Choosing N-representability conditions beyond P, Q and G: the out-of-plane π electrons of the radical [O]C1=NO1 with its C–O4 bond stretched to 1.80 Å

The radical CNO₂ (SMILES [O]C1=NO1, with its heavy atoms numbered from the left), with its C–O4 bond stretched from 1.39 to 1.80 Å. Bond lengths in Å: O1–C 1.14; C–N 1.28; N–O4 1.33. We keep 5 electrons in 4 localized ROHF/cc-pVDZ orbitals of the doublet, and freeze the other 24. Filled in the mean field: 1 = π(C–N–O4), 2 = π(O1–C). Half filled: 3 = π*(N–O4). Empty: 4 = π*(O1–C–N).

H = Σ h_pq E_pq + ½ Σ (pq|rs)(E_pq E_rs − δ_qr E_ps), where E_pq = a_p†a_q + b_p†b_q, and a and b annihilate up and down electrons. Our bounds are for this finite model, defined by these rounded integrals, with h_pq = h_qp, (pq|rs) = (qp|rs) = (rs|pq) and all others zero. All energies are in millihartree.
h11 = −2036, h22 = −2069, h33 = −1769, h44 = −1636, h12 = −73, h13 = 37, h14 = 24, h23 = −19, h24 = 20, h34 = 33
(11|11) = 520, (11|22) = 266, (11|33) = 433, (11|44) = 424, (22|22) = 672, (22|33) = 233, (22|44) = 460, (33|33) = 670, (33|44) = 314, (44|44) = 521
(12|12) = 11, (13|13) = 100, (14|14) = 90, (23|23) = 12, (24|24) = 104, (34|34) = 27
(11|12) = −10, (11|13) = 43, (11|14) = 71, (11|23) = 14, (11|24) = −65, (11|34) = 39, (22|12) = 16, (22|13) = 27, (22|14) = −68, (22|23) = −44, (22|24) = 118, (22|34) = −58, (33|12) = −20, (33|13) = −131, (33|14) = 26, (33|23) = 41, (33|24) = −33, (33|34) = 41, (44|12) = 23, (44|13) = 66, (44|14) = −29, (44|23) = −4, (44|24) = −31, (44|34) = −25
(12|13) = 7, (12|14) = −26, (12|23) = 2, (12|24) = −14, (12|34) = −14, (13|14) = 22, (13|23) = −16, (13|24) = −15, (13|34) = −2, (14|23) = −4, (14|24) = 2, (14|34) = 46, (23|24) = −27, (23|34) = 4, (24|34) = −9

How cheaply can we bound the energy E of the lowest doublet to within 0.1? The variational 2-RDM (two-electron reduced density matrix) lower bound, or bootstrap, is a semidefinite program. Its unknowns are the one- and two-body moments (expectation values), and it minimizes ⟨H⟩ under conditions that the true state meets. The moments that it finds, the minimizer, need not be those of any state. They can be taken real, and averaged over spin rotations. For an open shell, averaging over rotations makes the program smaller but the bound weaker. We start with the sum rules ⟨N⟩ = 5, ⟨E_pq N⟩ = 5⟨E_pq⟩ and ⟨S²⟩ = ¾, and with ⟨O†O⟩ ≥ 0 for every O that removes two electrons (the P condition), adds two (Q) or moves one (G). At each step we try further conditions, going on to larger ones, up to a limit, if none gains much. We shortlist them by their results, and from that list keep the cheapest that meets the target, or else the cheapest that gains at least nine tenths as much as the best.

For orbital 1, say, α1 = a1†a1, β1 = b1†b1, α1′ = 1 − α1, n1 = E11, m1 = 2 − n1, q1 = n1 − 1, S1 is its spin, and z1 and s1 project on zero and single occupation. A configuration lists the number of electrons in each orbital. The upper bound comes from a trial state, here the lowest doublet eigenvector, at −6545.212. Its main configurations, with their weights rounded down, are 2210 98.0%, 0212 0.66%, 2012 0.64%, 1202 0.26%, 0221 0.09%, 2021 0.06%. Numbers are computed in floating point unless they are called proved. Proved bounds are rounded outwards. Unproved energies and gains can be off by 1 in their last digit, as we round them so that they add up. Working uses the printed numbers, an expectation value given without working uses the unrounded moments, and a 0 may be a small number rounded.

Step 1. P, Q and G give −6547.342, which leaves a gap of 2.130. We show a few of the moments, rounded, in units of 10⁻⁴. We mostly pick ones that differ a lot from the trial state's, or that a test below depends on.
moment | meaning | trial state | minimizer
q3 | excess electrons in π*(N–O4) | −8 | 40
m1n4 | holes in π(C–N–O4) times electrons in π*(O1–C–N) | 353 | 462
m1q3 | holes in π(C–N–O4) times excess electrons in π*(N–O4) | −1 | 75
q3n4 | excess electrons in π*(N–O4) times electrons in π*(O1–C–N) | −37 | 68
S3·S4 | spin correlation of π*(N–O4) and π*(O1–C–N) | −1 | 39
E42² | a pair from π(O1–C) to π*(O1–C–N) | −1591 | −1690
E41E43 | electrons from π(C–N–O4) to π*(O1–C–N) and from π*(N–O4) to π*(O1–C–N) | −509 | −622
Against the trial state, the minimizer changes the terms of H that move no electrons by +3.81. Among the others, it saves most on moving a pair from π(O1–C) to π*(O1–C–N) (−1.04), then two electrons from π(C–N–O4) and π*(N–O4) to π*(O1–C–N) (−1.03), then two electrons from π(C–N–O4) to π*(N–O4) and π*(O1–C–N) (−0.94).

To find the numbered tests, we scan thousands of simple inequalities at the minimizer, and pick a few that it breaks, favouring short ones with a large estimated gain. For contrast, we sometimes add one that it meets.

Erdahl's T1 condition is ⟨O†O + OO†⟩ ≥ 0 for any sum O of products of three annihilators. The three-body terms cancel.
(1) This tests the amplitude for moving a pair from π(O1–C) to π*(O1–C–N) with the T1 operators u = a1a4b4, v = a1b1a3 and w = a1a2b2, writing (u,v) for ⟨u†v + vu†⟩.
(u,u) = ⟨α1α4β4 + α1′α4′β4′⟩ = ⟨α1′ − α1′α4 − α1′β4 + α4β4⟩ = 118 − 117 − 114 + 183 = 70
(v,v) = ⟨α1β1α3 + α1′β1′α3′⟩ = ⟨α3 + α1′β1′ − α1′α3 − β1′α3⟩ = 5020 + 103 − 85 − 70 = 4968
(w,w) = ⟨α1α2β2 + α1′α2′β2′⟩ = ⟨1 − α1′ − α2′ − β2′ + α1′α2′ + α1′β2′ + α2′β2′⟩ = 10000 − 118 − 98 − 98 + 21 + 26 + 83 = 9816
(u,v) = ⟨−a4†b4†b1a3⟩ = 311
(u,w) = ⟨a4†b4†b2a2⟩ = −845
(v,w) = ⟨−a3†b1†b2a2⟩ = −32
For O = 13u − v + w, (O,O) = 169(70) + 4968 + 9816 − 26(311) + 26(−845) − 2(−32) = −3378, which is impossible. The trial state gives 1104. Mixing in 3378/4482 ≈ 75% of the trial state would repair it, so alone it can close at most that much of the gap.

(2) X = α3 + β4 − α1′ − α2′ takes integer values, so X(X − 1) ≥ 0.
⟨½X(X − 1)⟩ = ⟨α1′ + α2′ + α1′α2′ − α1′α3 − α1′β4 − α2′α3 − α2′β4 + α3β4⟩ = 118 + 98 + 21 − 85 − 114 − 70 − 88 + 102 = −18, which is impossible. The trial state gives 5.6. So alone it can close at most 18/23.6 ≈ 76% of the gap.

(3) Let T = S1 + S2 + S4, the spin of π(C–N–O4), π(O1–C) and π*(O1–C–N), and X = s2 − s1 − s4. If just 2 is singly occupied, X = 1 and a spin is left over, so T² ≥ ¾. Otherwise X ≤ 0. So T² ≥ ¾X.
⟨T² − ¾X⟩ = ⟨(3/2) s1 + (3/2) s4 + 2 S1·S2 + 2 S1·S4 + 2 S2·S4⟩ = (3/2)(29) + (3/2)(26) + 2(−7) + 2(−4) + 2(−7) = 46.5, so it holds. The trial state gives 87.

T2 is like T1, but for products of a creator followed by two annihilators. Braces limit O to some orbitals. Three sets in braces give the orbitals for each of O's three factors. We can ask that a few orbitals have a positive reduced density matrix, with only the electron numbers and spins that the other orbitals can complete. Its higher moments are new unknowns, shared with any other condition on those orbitals.
A condition's cost is its number of Lagrange multipliers: one for an equation or inequality, and r(r + 1)/2 for each spin block with r rows, which makes 424 for P, Q and G. Its least eigenvalue is that of its matrix at the current minimizer, in the moments' units, with a row for each distinct product of operators. Its gain is the rise in the bound when we add it and solve again. A density matrix has a row for each allowed state. Higher moments are chosen to make the least eigenvalue as large as possible, even where kept conditions share them.
To search for good orbitals for a type of condition, we estimate the gains of many choices, solve with up to three of the most promising, and list the best. Other candidates may just take the orbitals of a numbered test. In all we solve with 14 conditions, and list 8.
condition | cost | least eigenvalue | gain
(2) alone | 1 | – | 0.090
(1) alone | 1 | – | 0.341
(2) for every choice of orbitals | 4 | – | 0.138
density matrix of {3,4} | 14 | −21 | 0.189
T2 on {1,4}†{3}{3,4} | 24 | −60 | 0.443
(1) for every choice of orbitals | 24 | – | 0.341
T1 on {1,3,4} | 37 | −30 | 0.277
T1 on {1,4}{2,3}{3,4} | 88 | −42 | 0.907
We keep T1 on {1,4}{2,3}{3,4}, and the gap falls to 1.223.

Step 2.
moment | meaning | trial state | minimizer
q3 | excess electrons in π*(N–O4) | −8 | 23
z2 | π(O1–C) empty | 72 | 79
q3n4 | excess electrons in π*(N–O4) times electrons in π*(O1–C–N) | −37 | 34
S2·S3 | spin correlation of π(O1–C) and π*(N–O4) | 1 | 10
E41E43 | electrons from π(C–N–O4) to π*(O1–C–N) and from π*(N–O4) to π*(O1–C–N) | −509 | −587

(4) The spin of π*(N–O4) can couple to π(O1–C) only while that holds one electron, and S2·S3 is −¾ in a singlet and ¼ in a triplet. So S2·S3 ≤ ¼ s2.
⟨¼ s2 − S2·S3⟩ = ¼(21) − 10 = −4.75, which is impossible. The trial state gives 2.4. So alone it can close at most 4.75/7.15 ≈ 66% of the gap.

(5) While π*(N–O4) holds one electron, the other orbitals have spin 0 or 1, to make ½ in all. Then S3·S = ½(S² + S3² − (S − S3)²) is ¾ or −¼. So S3·S ≤ ¾ s3.
⟨S3·S⟩ = ⟨¾ s3 + S1·S3 + S2·S3 + S3·S4⟩ = ¾(9926) + (−3) + 10 + 4 = 7455.5
⟨¾ s3 − S3·S⟩ = ¾(9926) − 7455.5 = −11, which is impossible. The trial state gives 1.4.

(6) An orbital that is empty or doubly occupied acts as a spin ½ (Anderson's pseudospin), which adding a pair flips. W = ¼[(n1 − 1)(n3 − 1) − (E13² + E31²)] is a product of the pseudospins of π(C–N–O4) and π*(N–O4). It is ¼ or −¾ if neither is singly occupied, and otherwise 0. So W ≤ ¼(1 − s3).
⟨¼(1 − s3) − W⟩ = ⟨¼ − ¼ q3 − ¼ s3 + ¼ m1q3 + ½ E31²⟩ = 2500 − ¼(23) − ¼(9926) + ¼(40) + ½(−38) = 3.75, so it holds. The trial state gives 9.4.

Doublet or quartet limits O to that spin.
We solve with 14 conditions, and list 8.
condition | cost | least eigenvalue | gain
(4) alone | 1 | – | 0.009
(5) for every choice of orbitals | 4 | – | 0.097
density matrix of {2,3} | 14 | −3.3 | 0.018
T2 on {1,4}†{3}{3,4} | 24 | −7.2 | 0.034
T2 on {1,3,4}†{1}{4} | 27 | −4.1 | 0.013
T1 on {1,2,4} | 37 | −4.7 | 0.021
quartet T2 on {1,2,4} | 45 | −12 | 0.245
doublet T1 on {1}{2,3,4}{1,2,3,4} | 78 | −20 | 0.472
The last addition has cut the gain of T2 on {1,4}†{3}{3,4} from 0.443 to 0.034. We keep doublet T1 on {1}{2,3,4}{1,2,3,4}, and the gap falls to 0.751.

Step 3.
moment | meaning | trial state | minimizer
q3 | excess electrons in π*(N–O4) | −8 | 13
q3n4 | excess electrons in π*(N–O4) times electrons in π*(O1–C–N) | −37 | −13
E31² | a pair from π(C–N–O4) to π*(N–O4) | −12 | −27
E31n3 | an electron from π(C–N–O4) to π*(N–O4), times electrons in π*(N–O4) | 12 | −98
E41E43 | electrons from π(C–N–O4) to π*(O1–C–N) and from π*(N–O4) to π*(O1–C–N) | −509 | −574

(7) This tests the amplitude for moving a pair from π(C–N–O4) to π(O1–C) with the T1 operators u = a3b3a4, v = a1b1a4, w = a1b3a4 and x = a2b2a4.
(u,u) = ⟨α3β3α4 + α3′β3′α4′⟩ = ⟨1 − α3 − β3 − α4 + α3β3 + α3α4 + β3α4⟩ = 17
(v,v) = ⟨α1β1α4 + α1′β1′α4′⟩ = ⟨α4 + α1′β1′ − α1′α4 − β1′α4⟩ = 72
(w,w) = ⟨α1β3α4 + α1′β3′α4′⟩ = ⟨α1′ − α1′β3 − α1′α4 + β3α4⟩ = 40
(x,x) = ⟨α2β2α4 + α2′β2′α4′⟩ = ⟨α4 + α2′β2′ − α2′α4 − β2′α4⟩ = 99
(u,v) = ⟨a3†b3†b1a1⟩ = −13
(u,w) = ⟨−a3†a1 + a3†a1β3 + a3†a1α4⟩ = −10
(u,x) = ⟨a3†b3†b2a2⟩ = 4
(v,w) = ⟨−b3†b1α1′ + b3†b1α4⟩ = −10
(v,x) = ⟨a2†b2†b1a1⟩ = 57
(w,x) = ⟨a1†b3†b2a2⟩ = 25
For O = 8u + 6v + 6w − 5x, (O,O) = 64(17) + 36(72) + 36(40) + 25(99) + 96(−13) + 96(−10) − 80(4) + 72(−10) − 60(57) − 60(25) = −573, which is impossible. The trial state gives 1773.

T2′ extends T2 by letting each of its two squares add its own single annihilators, on any of the same orbitals, to O.
We solve with 20 conditions, and list 11.
condition | cost | least eigenvalue | gain
doublet T1 on {1,3}{1,3}{3,4} | 21 | −3.1 | 0.008
(7) for every choice of orbitals | 24 | – | 0.014
T2 on {1,2,4}†{2}{4} | 27 | −2.0 | 0.023
T1 on {1,3,4} | 37 | −3.7 | 0.013
quartet T2 on {2,3,4} | 45 | −8.9 | 0.153
quartet T2 on {1,2,4} | 45 | −4.4 | 0.079
T1 on {4}{1,2,3}{1,2,3} | 51 | −13 | 0.074
T2′ on {2,4} | 81 | −1.6 | 0.014
T2′ on {2,4}†{4}{2,3,4} | 146 | −12 | 0.098
T2 on {1,2,4}†{4}{1,2,3} | 216 | −15 | 0.178
all of T1 | 220 | −22 | 0.433
We keep all of T1, and the gap falls to 0.318.

Step 4.
moment | meaning | trial state | minimizer
q3 | excess electrons in π*(N–O4) | −8 | 2
S2·S3 | spin correlation of π(O1–C) and π*(N–O4) | 1 | 7
S3·S4 | spin correlation of π*(N–O4) and π*(O1–C–N) | −1 | 3
E42 | an electron from π(O1–C) to π*(O1–C–N) | −260 | −265
E42² | a pair from π(O1–C) to π*(O1–C–N) | −1591 | −1604
Against the trial state, the minimizer changes the terms of H that move no electrons by +0.42. Among the others, it saves most on moving an electron from π(O1–C) to π*(O1–C–N) (−0.16), then a pair from π(O1–C) to π*(O1–C–N) (−0.14), then two electrons from π(C–N–O4) to π*(N–O4) and π*(O1–C–N) (−0.13).

(8) Let T = S2 + S4, the spin of π(O1–C) and π*(O1–C–N), and R = S − T. They must couple to spin ½, so T·S = ½(S² + T² − R²) is 0 if T² = 0, and otherwise has these ranges: T² = ¾, −¼ to ¾; T² = 2, −½ to 1. So T² − T·S ≥ 0.
⟨T·R⟩ = ⟨S1·S2 + S2·S3 + S1·S4 + S3·S4⟩ = −2 + 7 + (−3) + 3 = 5
With T·S = T² + T·R, ⟨T² − T·S⟩ = ⟨−T·R⟩ = −5, which is impossible. The trial state gives 4.4. So alone it can close at most 5/9.4 ≈ 53% of the gap.

(9) The spin of π*(O1–C–N) can't pair fully with π(C–N–O4) and π(O1–C) at once. They have spin j ≤ 1, and its product with a spin ½ is at least −(j + 1)/2. So S4·(S1 + S2) ≥ −s4.
⟨s4 + S1·S4 + S2·S4⟩ = 21 + (−3) + (−6) = 12, so it holds. The trial state gives 26.9.

We solve with 12 conditions, and list 6.
condition | cost | least eigenvalue | gain
(8) alone | 1 | – | 0.012
(8) for every choice of orbitals | 3 | – | 0.012
T1 on {1,2,3} | 37 | 16 | 0.000
quartet T2 on {2,3,4} | 45 | −4.9 | 0.073
density matrix of {2,3,4} | 69 | −2.8 | 0.242
T2 on {1,2,4}†{4}{1,2,3} | 216 | −11 | 0.074
We keep the density matrix of {2,3,4}, and the gap falls to 0.076.

These four additions cost 455, and meet the target. Leaving out each addition in turn would lose 0.000, 0.000, 0.339 and 0.242. So T1 on {1,4}{2,3}{3,4}, the costliest that the target can spare, could now be dropped, which would save 88 and leave a gap of 0.076. For comparison, P, Q and G would leave 0.318 with all of T1 at a cost of 220, or 0.000 with all of T2′ at a cost of 2928.

For the member of the multiplet with Sz = S, which S₊ annihilates, instead of the average over rotations, P, Q and G alone would cost 1156 and leave an energy gap of 0.002.

For the conditions that we kept, the Lagrange multipliers write H as a constant plus terms with nonnegative expectation values (a sum-of-squares certificate, too long to print). Rounding them and the trial state, checking in exact arithmetic and rounding the result outwards proves −6545.288 ≤ E ≤ −6545.211.
Evaluating the certificate in the trial state shows where the remaining gap is, rounded so as to add up: 0.015 in Q, 0.034 in G, 0.023 in all of T1 and 0.004 in the density matrix of {2,3,4}. The other conditions have under 0.001 each.